Closed-form bounds for a C₂₂H₁₆ non-Kekulé diradical with four hexagons in the Hubbard model

The molecule is C₂₂H₁₆, with the SMILES [CH2]c1cccc(C=Cc2cc3c4c(cccc4c2)C=C[CH]3)c1. Its 22 carbons, numbered in that order, have one π orbital each, and the 25 bonds are 1–2–…–18, 19–20–21, 2–22, 6–22, 9–18, 11–21, 12–17 and 13–19. The Hamiltonian is H = −t Σ hᵢⱼ + U Σ nᵢ↑nᵢ↓, where hᵢⱼ = Σσ (c†ᵢσ cⱼσ + h.c.) hops along a bond. Here t = 1 and U = 2, so energies are in units of t.

We bracket E₀, the lowest energy of this finite lattice model with 22 π electrons, from the bond graph and its spectrum. Working figures are rounded, while bounds come from interval arithmetic.

Bounds are rounded outwards (lower ones down, upper ones up), and working figures to the nearest. Gaps and percentages come from the printed bounds, and a percentage after “at least” is rounded down.

The graph is bipartite, with the 11 atoms 1, 3, 5, 7, 9, 11, 13, 15, 17, 20 and 22 on one sublattice and 11 on the other, so by Lieb's theorem the ground state has spin 0. Its adjacency matrix A has two zero eigenvalues, and the others are ±x, where y = x² solves y¹⁰ − 25y⁹ + 265y⁸ − … + 378 = 0. So x = 2.4744, 2.2131, 1.9059, 1.7321, 1.5253, 1.2396, 1.1038, 1 (twice) and 0.5153. Dropping the repulsion gives E₀ ≥ −2Σx ≥ −29.419.

At half filling the repulsion equals Σ(nᵢ − 1)². Shared equally among each atom's bonds, it leaves 25 dimers, whose lowest states are singlets at w/2 − √(w²/4 + 4), with w the mean of 2/degree over the two ends.

degrees | bonds | w | energy ≥
1 and 3 | 1 | 4/3 | −1.4416
2 and 2 | 7 | 1 | −1.5616
2 and 3 | 14 | 5/6 | −1.6263
3 and 3 | 3 | 2/3 | −1.6943

These add up to −40.2239, worse than dropping the repulsion. Give each atom all of its repulsion and half of each hop. Its d neighbours act as one orbital with hopping √d/2, so that star's lowest energy is 0.5 − √(0.25 + d). With one of degree 1, 14 of degree 2 and seven of degree 3, E₀ ≥ −0.6181 − 14×1.0000 − 7×1.3028 = −23.7377.

Langer and Mattis's bound splits H − 11 by spin, into two copies of Tσ + 0.5Σsᵢ(nᵢσ − ½), where Tσ is one spin's hopping and sᵢ = 2nᵢ,−σ − 1 = ±1 is conserved. With s the diagonal matrix of those signs, each is at least −½tr√(A² + 0.25 − 0.5(As + sA)). Changing sign on one sublattice reverses only the last term, so by concavity it can be dropped:
E₀ ≥ 11 − tr√(A² + 0.25) ≈ 11 − 2(2.5244 + 2.2689 + 1.9704 + 1.8028 + 1.6052 + 1.3366 + 1.2118 + 2×1.1180 + 0.7180) − 2×0.5 = −21.3482, and the certified bound is E₀ ≥ −21.349.

For upper bounds, let the two spins fill the negative levels of −A with opposite staggered potentials ±Δ. At Δ = 0.3, with ω = √(x² + Δ²), each eigenvalue ±x contributes −x²/ω to the hopping energy and Δ/ω to the total staggered moment.

x | eigenvalues | ω | x²/ω | Δ/ω
2.4744 | 2 | 2.493 | 2.456 | 0.120
2.2131 | 2 | 2.233 | 2.193 | 0.134
1.9059 | 2 | 1.929 | 1.883 | 0.156
1.7321 | 2 | 1.758 | 1.707 | 0.171
1.5253 | 2 | 1.555 | 1.496 | 0.193
1.2396 | 2 | 1.275 | 1.205 | 0.235
1.1038 | 2 | 1.144 | 1.065 | 0.262
1.0000 | 4 | 1.044 | 0.958 | 0.287
0.5153 | 2 | 0.596 | 0.446 | 0.503
0.0000 | 2 | 0.300 | 0.000 | 1.000

The hopping energy is −28.734, and the moment per atom is m = 0.3044. Each atom's double occupancy is (1 − mᵢ²)/4, and uneven moments only lower the total, so this spin-density wave's repulsion is at most 11(1 − m²) ≈ 9.981, and E₀ ≤ −18.752. A self-consistent unrestricted determinant reaches −18.898, with |n↑ − n↓| = 0.75 (1), 0.38 (10, 18), 0.36 (22), 0.32 (3, 8, 14, 16, 19, 21), 0.31 (7), 0.30 (5), 0.21 (2, 4), 0.20 (15, 20), 0.19 (6, 9), 0.16 (11, 17), 0.15 (13) and 0.13 (12) on the atoms in brackets.

A product of singlets puts the six-electron ground state on the hexagons {2, 3, 4, 5, 6, 22} and {9, 10, 11, 12, 17, 18} (at most −5.4094 each) and the two-electron one on 7–8, 13–19, 15–16 and 20–21 (1 − √5 = −1.2361 each), and leaves one electron on each of atoms 1 and 14. The other nine bonds average to zero, so E₀ ≤ −15.763.

With the unrestricted determinant, −21.349 ≤ E₀ ≤ −18.898, a gap of 13% of that state's binding energy from separate atoms. A matrix-product state of bond dimension 200 reaches −20.143, so at least 50% of that gap is on the upper side. Redoing the closed-form constructions at other U gives:

U | E₀ ≥ | ≤ spin-density wave | ≤ product of singlets | gap to the best of these
0.5 | −27.048 | −26.693 | −21.612 | 1.3%
1 | −24.926 | −23.989 | −19.448 | 3.9%
4 | −16.219 | −11.470 | −10.651 | 41%
8 | −10.527 | −6.106 | −5.984 | 72%
16 | −5.925 | −3.106 | −3.105 | 91%